A donor with three different masses

The masses along x, y and z are 1, 5/3 and 4. In effective atomic units H = ½p_x² + 0.3p_y² + 0.125p_z² − 1/r. Enclose E, the second level with even parity under x → −x, odd parity under y → −y and even parity under z → −z, in the 3D continuum.

Bounds are rounded outwards (lower ones down, upper ones up), and each ε up to which W ≥ 0 is proved is rounded down. Gaps and percentages come from the printed numbers.

Lowering every inverse mass to 0.25 leaves a Coulomb level with n = 3, so E ≥ −1/(2·0.25·3²) ≥ −0.22223.

To prove E ≥ ε, show that H − ε has at most one negative eigenvalue. For a share t of the kinetic energy, write H − ε = [t(p² + λ²)/2 − 1/r] + W. The bracket is diagonal in the Sturmians, which are Coulomb functions with the common exponent λ and ⟨1/r⟩ = 1. Its entries are tλn − 1, with n = radial nodes + ℓ + 1, so only the first few are negative. W is a sum of squares ‖Xψ‖². Projecting each Xψ on a few Sturmians can only lower it, and leaves a finite matrix (Bazley–Fox).

Take t = 0.25, λ = 0.97 and ε = −0.11762, so that W = 0.375p_x² + 0.175p_y² + 0.0000075. Drop the last term, which is positive. Let c₁ to c₈ be ψ's coefficients on (nℓ, abs(m)) = (2p, 1), (3p, 1), (4p, 1), (4f, 3), (4f, 1), (5p, 1), (5f, 3), (5f, 1). The bracket is nonnegative on all others, and on these it gives
  −0.515c₁² − 0.2725c₂² − 0.03c₃² − 0.03c₄² − 0.03c₅² + 0.2125c₆² + 0.2125c₇² + 0.2125c₈².
Projected on n ≤ 4, the term in p_x² adds
  0.1386(c₁ + (3/8)c₂ − (√10/10)c₃ − (3/2)c₄ + (√15/10)c₅ − (3√5/40)c₆ − (3√2/8)c₇ + (√30/40)c₈)²
  + 0.1364(c₂ − (√5/5)c₆ − √2 c₇ + (√30/15)c₈)².
The term in p_y² adds
  0.1994(c₁ + (33/74)c₂ − (8√10/185)c₃ + (18/37)c₄ + 0.3768c₅ − (6√5/185)c₆ + (9√2/74)c₇ + (9√30/370)c₈)²
  + 0.2271(c₂ + (7√10/55)c₃ − (1/33)c₄ − (√15/165)c₅ − (4√5/55)c₆ + (3√2/11)c₇ + (3√30/55)c₈)²
  + 0.1944(c₃ − (√10/42)c₄ − (√6/42)c₅ + (√2/2)c₆ − (2√5/21)c₇ − (2√3/21)c₈)²
  + 0.09700(c₄ + (√2/4)c₇)²
  + 0.09700(c₅ + (√2/4)c₈)²
  + 0.08488(c₆)²
  + 0.08488(c₇)²
  + 0.08488(c₈)².
The sum has the diagonal −0.177, 0.150, 0.219, 0.427, 0.117, 0.433, 0.670, 0.359. Eliminating c₈ down to c₁ gives the pivots 0.359, 0.665, 0.419, 0.109, 0.375, 0.167, −0.0035, 2.38. With only one negative pivot, E ≥ −0.11762.

Now every square is projected on n ≤ N + 1 and ℓ ≤ max ℓ + 1. The upper bound is Rayleigh–Ritz's on n ≤ N, with its own λ, and both are checked in interval arithmetic.
N | max ℓ | functions | λ | t | lower | upper | gap/binding | seconds, given λ
3 | 2 | 2 | 0.95 | 0.24 | −0.117 | −0.0910 | 0.26 | 0.03
4 | 3 | 5 | 0.9 | 0.24 | −0.1084 | −0.0936 | 0.15 | 0.03
6 | 5 | 14 | 0.9 | 0.24 | −0.1009 | −0.09895 | 0.020 | 0.03
8 | 7 | 30 | 1 | 0.2 | −0.10001 | −0.09969 | 0.0032 | 0.03
11 | 10 | 70 | 1.2 | 0.13 | −0.099830 | −0.0998066 | 2.3e-4 | 0.04
15 | 11 | 154 | 1.5 | 0.088 | −0.0998162 | −0.09981322 | 3.0e-5 | 0.07
21 | 13 | 336 | 1.5 | 0.088 | −0.09981391 | −0.099813650 | 2.6e-6 | 0.2
29 | 16 | 672 | 2 | 0.049 | −0.099813697 | −0.099813678 | 1.9e-7 | 0.9
The binding energy obeys 0.099813678 ≤ −E ≤ 0.099813697, and relative gaps use its lower end. The earlier lower bounds fall short of the best upper one by 123% (heaviest mass) and 18% (the worked projection).

At N = 15 and ε = −0.0998162, W = 0.456p_x² + 0.256p_y² + 0.081p_z² + 0.0008162. Without the term in p_x², the bound is −0.166; without p_y², the bound is −0.30; without p_z², the bound is −0.129.

Keeping only the lowest angular momenta, at N = 15 and the same λ, with t searched afresh:
max ℓ | its weight in ψ at N = 29 (uncertified) | lower | upper
1 | 0.91970 | −0.136 | −0.0910
3 | 0.07157 | −0.1037 | −0.0983
5 | 0.00798 | −0.10004 | −0.09963
7 | 6.9e-4 | −0.099833 | −0.099796
9 | 5.3e-5 | −0.0998173 | −0.0998118

At N = 15 and λ = 1.5, a small t leaves more Sturmians with tλn < 1, and a large t makes W ≥ 0 fail sooner:
t | 1/(tλ) | W ≥ 0 is proved up to ε = | lower
0.009 | 74.1 | −0.01013 | none found
0.02 | 33.3 | −0.02250 | none found
0.05 | 13.3 | −0.05625 | −0.0998175
0.088 | 7.58 | −0.09900 | −0.0998162
0.16 | 4.17 | −0.18000 | −0.1801

The best Ritz function's moments (uncertified) are ⟨1/r⟩ ≈ 0.200, ⟨x²⟩ ≈ 12.6, ⟨y²⟩ ≈ 30.7, ⟨z²⟩ ≈ 10.6, ⟨p_x²⟩ ≈ 0.0423, ⟨p_y²⟩ ≈ 0.189 and ⟨p_z²⟩ ≈ 0.176.

Other levels, bounded the same way:
sector | level | lower | upper | level − E ≥ | ≤
even in x, even in y, even in z | 1 | −0.899439 | −0.899342 | −0.799626 | −0.799528
even in x, even in y, odd in z | 1 | −0.299222 | −0.299217 | −0.199409 | −0.199403
even in x, odd in y, odd in z | 1 | −0.118691 | −0.118689 | −0.018878 | −0.018875
even in x, odd in y, even in z | 1 | −0.216464 | −0.216462 | −0.116651 | −0.116648

Varying the mass along z:
mass along z | binding at least | at most
1.2 | 0.078147 | 0.078150
2.8 | 0.092530 | 0.092533
4 | 0.099813 | 0.099814
5.6 | 0.107838 | 0.107847